Moment hierarchy for the mixed-field Ising antiferromagnet on the trellis lattice with centred triangles, J = (1, 1, 1, 1, 1), g = 1.5, h = 0.8

Spins 1/2 with Pauli matrices X, Y, Z sit on the infinite trellis lattice with centred triangles. Its 2D cell has four sites (A1, A2, B1, B2), and A1(1,0) is A1 shifted by (1,0) cells. Each cell's eleven bonds form five symmetry classes:
class 1, J₁ = 1: A1–A1(1,0), A2–A2(1,0) (making chains)
class 2, J₂ = 1: A1–A2, A1–A2(1,0) (making chains)
class 3, J₃ = 1: A1–A2(0,1) (making dimers)
class 4, J₄ = 1: A1–B1, A2–B2 (spokes, making dimers)
class 5, J₅ = 1: A1–B2, A1–B2(1,0), A2–B1, A2–B1(−1,0) (spokes, making chains)
H = Σ J ZᵢZⱼ − h Σ Xᵢ − g Σ Zᵢ counts each bond once, with g = 1.5 and h = 0.8. Bound the ground-state energy per site, e.

Bounds and proved ranges are rounded outwards (lower ends down, upper ends up). Gaps and percentages come from the printed numbers.

Let z₁, z₂, z₃, z₄, z₅ be the means of ⟨ZZ⟩ over each class, x(A), x(B) those of ⟨X⟩ over each letter's sites and m(A), m(B) those of ⟨Z⟩ over each letter's sites. Then e = 0.5 z₁ + 0.5 z₂ + 0.25 z₃ + 0.5 z₄ + z₅ − 0.4 x(A) − 0.4 x(B) − 0.75 m(A) − 0.75 m(B). A site's X term anticommutes with its half of its bonds plus its Z term, of norm 5.5 at an A site and 3 at a B site. Their squares add, so e ≥ −(1/2)√(0.8² + 5.5²) − (1/2)√(0.8² + 3²) ≥ −4.3314.

Any state bounds e from above. These repeat a unit along the given cell vectors, perhaps with commuting or disjoint gates on top, so that interval arithmetic can evaluate them on the infinite lattice.
optimized unit | repeated by | e ≤
eight unentangled spins | (2,0) (1,−1) | −1.6948
eight spins with 22 commuting gates exp(−iθSᶻSᶻ), one a bond, in local axes | (2,0) (1,−1) | −1.7010
one 16-site and one 8-site cluster | (2,1) (2,−2) | −1.7010
one 16-site cluster joined by three 4-site gates | (3,−1) (1,1) | −1.7015

The matrix ⟨P†Q⟩ over any list of operators is positive semidefinite in every state. A ground state averaged over symmetries keeps its energy, so entries can be equated under translations and 4 point operations, and many vanish or coincide by spin symmetries and time reversal. Optimizing over the remaining entries, or moments, is a semidefinite program, whose dual certificate is verified in interval arithmetic. Lists are centred on A1 and B1, with 1 included, and reach is the sum of an operator's sites' distances from the centre, in bonds. For example, with A1, A1(1,0), A2, A2(0,1) as sites 0 to 3, the matrix's real part includes
P \ Q | Z₀ | Z₁ | Z₂ | Z₃ | iY₀
Z₀ | 1 | z₁ | z₂ | z₃ | x(A)
Z₁ | z₁ | 1 | ⟨Z₁Z₂⟩ | ⟨Z₁Z₃⟩ | 0
Z₂ | z₂ | ⟨Z₁Z₂⟩ | 1 | ⟨Z₂Z₃⟩ | 0
Z₃ | z₃ | ⟨Z₁Z₃⟩ | ⟨Z₂Z₃⟩ | 1 | 0
iY₀ | x(A) | 0 | 0 | 0 | 1

rung | operators added (how many at each centre) | moments | e ≥ | relative gap to −1.7015 | seconds
1 | X, Y, Z to reach 1 (27+12); H's own bond strings to reach 1 (8+3) | 112 | −1.7731 | 4.2% | <0.1
2 | X, Y, Z to reach 2 (78+45); H's own bond strings to reach 2 (17+6) | 498 | −1.7509 | 2.9% | 0.2
3 | other Pauli strings on bonds to reach 1 (64+24) | 1368 | −1.7151 | 0.80% | 1
4 | H's own bond strings to reach 4 (58+30); other Pauli strings on bonds to reach 2 (136+48) | 3701 | −1.7111 | 0.56% | 18

Starting from rung 3's −1.7151, each group of operators is either dropped or extended by one shell, and the extensions' gains were used to choose rung 4:
operators | e ≥ if dropped | next reach (how many) | moments | e ≥ if extended
X, Y, Z | −1.7460 | 3 (162+120) | 2837 | −1.7143
H's own bond strings | −1.7397 | 3 (40+21) | 1895 | −1.7144
other Pauli strings on bonds | −1.7509 | 2 (136+48) | 2559 | −1.7117
Dropping other Pauli strings on bonds costs most, 0.0358 or 263% of that rung's gap. Of the extensions that were run, that of other Pauli strings on bonds gains most, 0.0034 or 25% of that rung's gap.

Rung 4 raises the −4.3314 found by hand to −1.7111, with a separate certificate that isn't printed. So −1.7111 ≤ e ≤ −1.7015, which is 0.0067 to 0.0163 below the unentangled state's −1.6948. Diagonalizing 16 sites with periods (3,−1) (1,1) gives an uncertified −1.7018. Minimizing and maximizing a mean under rung 3 and e ≤ −1.7015 bounds it too.
symmetry-averaged mean | rung 4, uncertified | best trial state | proved range
z₁ | −0.832 | −0.898 | −0.948 to −0.606
z₂ | −0.030 | −0.001 | −0.143 to 0.021
z₃ | −0.854 | −0.898 | not run
z₄ | −0.208 | −0.205 | not run
z₅ | −0.047 | −0.027 | not run
x(A) | 0.369 | 0.300 | not run
x(B) | 0.544 | 0.558 | not run
m(A) | −0.038 | −0.024 | not run
m(B) | 0.772 | 0.765 | 0.613 to 0.898
ZZ on A1–B1(1,0) (2 steps) | 0.127 | not run | −0.064 to 0.323
ZZ on A1–B1(0,1) (2 steps) | −0.027 | not run | −0.139 to 0.074
ZZ on A1–B2(1,1) (3 steps) | −0.184 | not run | −0.372 to −0.002
ZZ on A1–B1(1,1) (3 steps) | −0.014 | not run | not run
ZZ on A1–B2(2,1) (4 steps) | 0.125 | not run | not run

At other values of h, rung 3 and a state with commuting gates, its repeating unit and angles chosen afresh for each row, give these bounds, beside some of the rung's uncertified means:
h | e ≥ | e ≤ | relative gap | x(A) | x(B) | ZZ on A1–B1(1,0)
0.2 | −1.5164 | −1.5159 | 0.033% | 0.10 | 0.22 | 0.03
0.4 | −1.5622 | −1.5591 | 0.20% | 0.20 | 0.38 | 0.08
0.6 | −1.6302 | −1.6224 | 0.48% | 0.30 | 0.47 | 0.11
1 | −1.8141 | −1.7927 | 1.2% | 0.46 | 0.59 | 0.12
1.2 | −1.9255 | −1.8965 | 1.5% | 0.53 | 0.64 | 0.12
1.6 | −2.1827 | −2.1395 | 2.0% | 0.66 | 0.73 | 0.09